Is there a gap in a qubit chain with the move 0100 ↔ 1000?

Each site of an infinite chain has the states |0⟩, |1⟩, and H = Σhᵢ, where hᵢ acts on 4 consecutive sites as P₁ + 2P₂, with orthogonal projectors on
P₁: 3|0100⟩ − |1000⟩
P₂: the span of |0110⟩, |1110⟩
Bound Δ, the infimum of the positive spectrum over all finite defects and domain walls between zero-energy states.

All bounds are rounded outwards (lower ones down, upper ones up). The percentage width comes from the printed bounds, as does the percentage after “at least”, which is rounded down.

The moves conserve the count N(1). Up to period 3, the repeating patterns on which no term acts are 0, 1 and 01.

Upper bounds. H maps a finite defect in such patterns only to other shapes and positions of it, and any positive level among these is at least Δ (z is the Bloch phase per step, tried at ±1). A search of hundreds of defects for low levels gave these examples:
- …111 000 111… and …111 0100 111… form a closed class, which stays in place. On it 10H = [[21,−3], [−3,29]]. Here the lowest level is 2.
- …1010 0 111… and …0101 1000 111… form a closed class, which stays in place. On it 10H = [[9,−3], [−3,21]]. Here the lowest level is (15 − 3√5)/10 ≤ 0.8292.
- …000 1 000… only hops, in steps of 1. On it 10H = 10 − 3z − 3z⁻¹. At z = 1 this is 2/5.

On 5 sites, h₁+h₂ splits the strings on which it acts into connected classes:
00100 01000 10000: [[9,−3,0], [−3,10,−3], [0,−3,1]]/10, eigenvalues 0, 7/10, 13/10
00110 (and 7 more with this spectrum): 2
01001 10001 (and 1 more with this spectrum): [[9,−3], [−3,1]]/10, eigenvalues 0, 1

On 7 sites, h₁+h₂+h₃+h₄ has these lowest classes:
0000100 0001000 0010000 0100000 1000000: [[9,−3,0,0,0], [−3,10,−3,0,0], [0,−3,10,−3,0], [0,0,−3,10,−3], [0,0,0,−3,1]]/10, characteristic polynomial x(100x² − 170x + 61)(100x² − 230x + 121), eigenvalues 0, (17 − 3√5)/20, (23 − 3√5)/20, (17 + 3√5)/20, (23 + 3√5)/20
0001001 0010001 0100001 1000001: [[9,−3,0,0], [−3,10,−3,0], [0,−3,10,−3], [0,0,−3,1]]/10, characteristic polynomial x(x − 1)(50x² − 100x + 41), eigenvalues 0, (10 − 3√2)/10, 1, (10 + 3√2)/10
0010010 0100010 1000010 (and 2 more with this spectrum): [[9,−3,0], [−3,10,−3], [0,−3,1]]/10, eigenvalues 0, 7/10, 13/10
0100100 0101000 0110000 1000100 1001000 1010000 1100000: [[18,−3,0,−3,0,0,0], [−3,10,−3,0,0,0,0], [0,−3,21,0,0,0,0], [−3,0,0,10,−3,0,0], [0,0,0,−3,10,−3,0], [0,0,0,0,−3,10,−3], [0,0,0,0,0,−3,1]]/10, eigenvalues 0.0000544, 0.579, 0.826, 1.02, …
1100100 1101000 1110000: [[9,−3,0], [−3,10,−3], [0,−3,21]]/10, characteristic polynomial (5x − 6)(20x² − 56x + 27), eigenvalues (14 − √61)/10, 6/5, (14 + √61)/10

A short certificate, checked exactly, is M = 0.2{h₁,h₂} + 0.3{h₂,h₃} + 0.2{h₃,h₄} + 0.3{h₄,h₅} + 0.2{h₁,h₃} + 0.4{h₂,h₄} + 0.4{h₃,h₅} + {h₂,h₅} + {h₁,h₅} + ΣᵢΣ_P aᵢ(P) g(P) Pᵢ ≥ 0, where h = Σg(P) P:
projector | g | a₁, a₂, a₃, a₄, a₅ | g − Σa
P₁ | 1 | 0.06, 0.15, 0.15, 0.16, 0.09 | 0.39
P₂ | 2 | 0.3, 0.4, 0.4, 0.2, 0.31 | 0.39
The anticommutators have total weight 1 at each distance up to 4, as in H², and farther terms commute and have products ≥ 0. So the translates of M add up to at most H² − 0.39H, and Δ ≥ 0.39.

Lower bounds. Let εₘ be the least nonzero level of m consecutive terms with open ends. Terms more than 3 apart commute, so their products are ≥ 0, and ‖h‖ ≤ 2. Squaring the block and adding its translates, as Knabe did, then gives Δ ≥ (mεₘ − 3² × 2)/(m − 3), which no length below makes positive. More flexibly, a semidefinite program makes Σᵢⱼhᵢhⱼ/(m − |i − j|) − γΣhᵢ/m + Y⊗1 − 1⊗Y ≥ 0 on the block, where Y acts on the excited states of m − 1 terms, within each class of strings that they connect. Over all translates Y cancels and only distant products are missing, so H² ≥ γH and Δ ≥ γ.
m | largest matrix | εₘ ≥ | in the class of | unknowns in Y | γ | seconds
4 | 7 | 0.00005 | 0100100 | 43 | fails (≈ −0.95) | 0.04
5 | 12 | 0.00005 | 01001001 | 134 | 0.399999 | 0.4
6 | 18 | 0.00005 | 010010010 | – | not run | 0.04
7 | 30 | 0.00005 | 0100100101 | – | not run | 0.07
8 | 55 | 0.00005 | 01001001010 | – | not run | 0.1
9 | 88 | 0.00005 | 010010010101 | – | not run | 0.2

What mattered at m = 5. Each version of that inequality is limited by a worst block state (uncertified), whose products at distance 0, 1, … add up to about the best γ, in units of its energy. With Y = 0 it has 49, ≈0, 1, 50, ≈0% of its energy on successive terms, whereas Y forces equal shares.
version | % of its energy in the leading parts of h | products by distance | γ
Y = 0 | P₁: 100, the rest: <1 | 1.001, −0.063, −0.004, −2.337, ≈0 | none
no products beyond distance 3 | P₁: 100 | 1.000, −0.600, ≈0, ≈0 | 0.399999
full | P₁: 100 | 1.000, −0.600, ≈0, ≈0, ≈0 | 0.399999

So 0.399999 ≤ Δ ≤ 2/5, a width of under 0.001% of the upper bound. The level ε₉ ≤ 0.00006, with 45, ≈0, 5, 50, ≈0, ≈0, ≈0, ≈0, ≈0% of its energy on successive terms (averaged over its degenerate states), lies at least 99% below Δ: the ends put it inside the bulk gap.